How small can Fr⁶⁸⁺ be?

Fr⁶⁸⁺ (potassium-like francium) has 19 electrons and a fixed nucleus, with H = Σᵢ(−½∇ᵢ² − 87/rᵢ) + W (continuum, nonrelativistic, atomic units), where W sums 1/rᵢⱼ over 171 pairs. What do bounds on energies prove about ⟨Σrᵢ⟩, ⟨Σrᵢ²⟩ and ⟨Σ1/rᵢ²⟩ in an exact ground state, of energy E?

Bounds are rounded outwards (lower ones down, upper ones up), as are the two percentages that pin ⟨Σ1/rᵢ²⟩. The gap and percentages come from the printed numbers.

The Hartree–Fock determinant [Ar] 3d ²D gives E ≤ −17282. So for an observable A and any number t, a lower bound L on H + tA gives, in the ground state, t⟨A⟩ ≥ L − E ≥ L + 17282. Smearing the 19 electrons to Gaussians of width s lowers their repulsion, and their difference from a screening charge (charges q shaped like exp(−r²/a²)) has a positive Coulomb energy. Dropping that square gives Onsager's inequality W ≥ Σᵢu(rᵢ) − D, with u(r) = maxₛ[Σq erf(r/√(a² + s²))/r − 1/(√(2π)s)] and D = ΣΣqq′/√(π(a² + a′²)). That leaves independent electrons, whose lowest levels we add up. At t = 0, (q, a) = (1.8, 0.017), (6.5, 0.05), (10.5, 0.14) gives D ≤ 1646.56 (the unrounded sum of self-energies near 76.0, 337, 314 and cross terms near 250, 151, 518). At a few radii, with one term for each Gaussian and the smeared electron's self-energy last, adding the terms as rounded:

r | best s | u(r) | screened charge 87 − ru
0.01 | 0.012 | 91 + 141 + 84 − 33 = 283 | 84.2
0.02 | 0.015 | 71 + 134 + 84 − 27 = 262 | 81.8
0.05 | 0.024 | 35.4 + 103.7 + 80.1 − 16.6 = 202.6 | 76.9
0.1 | 0.043 | 18.0 + 62.9 + 69.9 − 9.3 = 141.5 | 72.9
0.2 | 0.082 | 9.0 + 32.4 + 48.2 − 4.9 = 84.7 | 70.1
0.5 | 0.24 | 3.59 + 12.95 + 20.77 − 1.66 = 35.65 | 69.2

Lower bounds on the filled levels of −½∇² − 87/r + u are 1s² −3517.66, 2s² −766.97, 2p⁶ −751.47, 3s² −310.31, 3p⁶ −303.81, 3d −292.88, so E ≥ −15814.44 − 1646.56 ≥ −17461. That gap, 179 or 1.0% of the upper bound's size, gets divided by t, so t can't be small, while a large t distorts the atom.

The virial theorem puts the kinetic energy at T ≤ 17461. Hardy's inequality gives ⟨Σ1/rᵢ²⟩ ≤ 8T ≤ 139688. Filling oscillator shells, 2 × 1.5 + 6 × 2.5 + 11 × 3.5 = 56.5, gives ⟨Σrᵢ²⟩ ≥ 56.5²/2T ≥ 0.091. Filling hydrogenic ones gives ⟨Σ1/rᵢ⟩ ≤ 2√((2/2 + 8/8 + 9/18)T) ≤ 418, so ⟨Σrᵢ⟩ ≥ 19²/418 ≥ 0.86. Adding tA to the one-electron potential, and refitting the screening, gives, around the best t:

A | t | L | ⟨A⟩
Σ1/rᵢ² | −0.015 | −18087 | ≤ 53667
Σ1/rᵢ² | −0.03 | −18811 | ≤ 50967
Σ1/rᵢ² | −0.07 | −21564 | ≤ 61172
Σ1/rᵢ² | 0.02 | −16744 | ≥ 26900
Σ1/rᵢ² | 0.05 | −15848 | ≥ 28680
Σ1/rᵢ² | 0.1 | −14697 | ≥ 25850
Σrᵢ | 500 | −16510 | ≥ 1.54
Σrᵢ | 1000 | −15691 | ≥ 1.59
Σrᵢ | 2000 | −14172 | ≥ 1.55
Σrᵢ² | 1500 | −17047 | ≥ 0.156
Σrᵢ² | 3000 | −16745 | ≥ 0.179
Σrᵢ² | 7000 | −16077 | ≥ 0.172

With the term 3000r², (q, a) = (1.7, 0.017), (7, 0.054), (10.3, 0.11) gives D ≤ 1893.20 and, per electron, the lower bounds 1s² −3499.65, 2s² −733.32, 2p⁶ −721.59, 3d⁹ −228.48, so H + tA ≥ −14851.80 − 1893.20 ≥ −16745. Hence ⟨Σrᵢ²⟩ ≥ (−16745 + 17282)/3000 ≥ 0.179. Compared with t = 0, this filling has 8 more in 3d, with 2 fewer in 3s and 6 fewer in 3p.

With the term 1000r, (q, a) = (1.7, 0.017), (7.3, 0.053), (10.1, 0.11) gives D ≤ 1945.92 and, per electron, the lower bounds 1s² −3477.40, 2s² −677.46, 2p⁶ −671.66, 3d⁹ −156.10, so H + tA ≥ −13744.58 − 1945.92 ≥ −15691. Hence ⟨Σrᵢ⟩ ≥ (−15691 + 17282)/1000 ≥ 1.59.

The term −0.03/r² lowers the effective l of s states to √(¼ − 0.06) − ½ = −0.064. Then (q, a) = (1.9, 0.016), (6.5, 0.048), (10.5, 0.14) gives D ≤ 1710.86 and, per electron, the lower bounds 1s² −4038.41, 2s² −822.23, 2p⁶ −765.27, 3s² −324.50, 3p⁶ −307.27, 3d −294.46, so H + tA ≥ −17099.98 − 1710.86 ≥ −18811. Hence ⟨Σ1/rᵢ²⟩ ≤ (−18811 + 17282)/(−0.03) ≤ 50967.

For comparison, per electron in the determinant's (not canonical) orbitals:

subshell | ⟨1/r²⟩ | ⟨r⟩ | ⟨r²⟩
1s | 14979 | 0.0174 | 0.000404
2s | 1721 | 0.0722 | 0.00610
2p | 572 | 0.0609 | 0.00448
3s | 454 | 0.171 | 0.0331
3p | 150 | 0.161 | 0.0299
3d | 87.6 | 0.138 | 0.0220
sum over all 19 | 38728 | 1.99 | 0.307

So ⟨Σ1/rᵢ²⟩, of which 1s supplies 77%, is pinned between 74% and 132% of the determinant's value. The bound on ⟨Σrᵢ⟩ reaches 80% (from T alone, 43%), and that on ⟨Σrᵢ²⟩, of which 3p supplies 58%, reaches 58% (from T alone, 30%). Neither gets an upper bound, since for t < 0 the energy is unbounded below.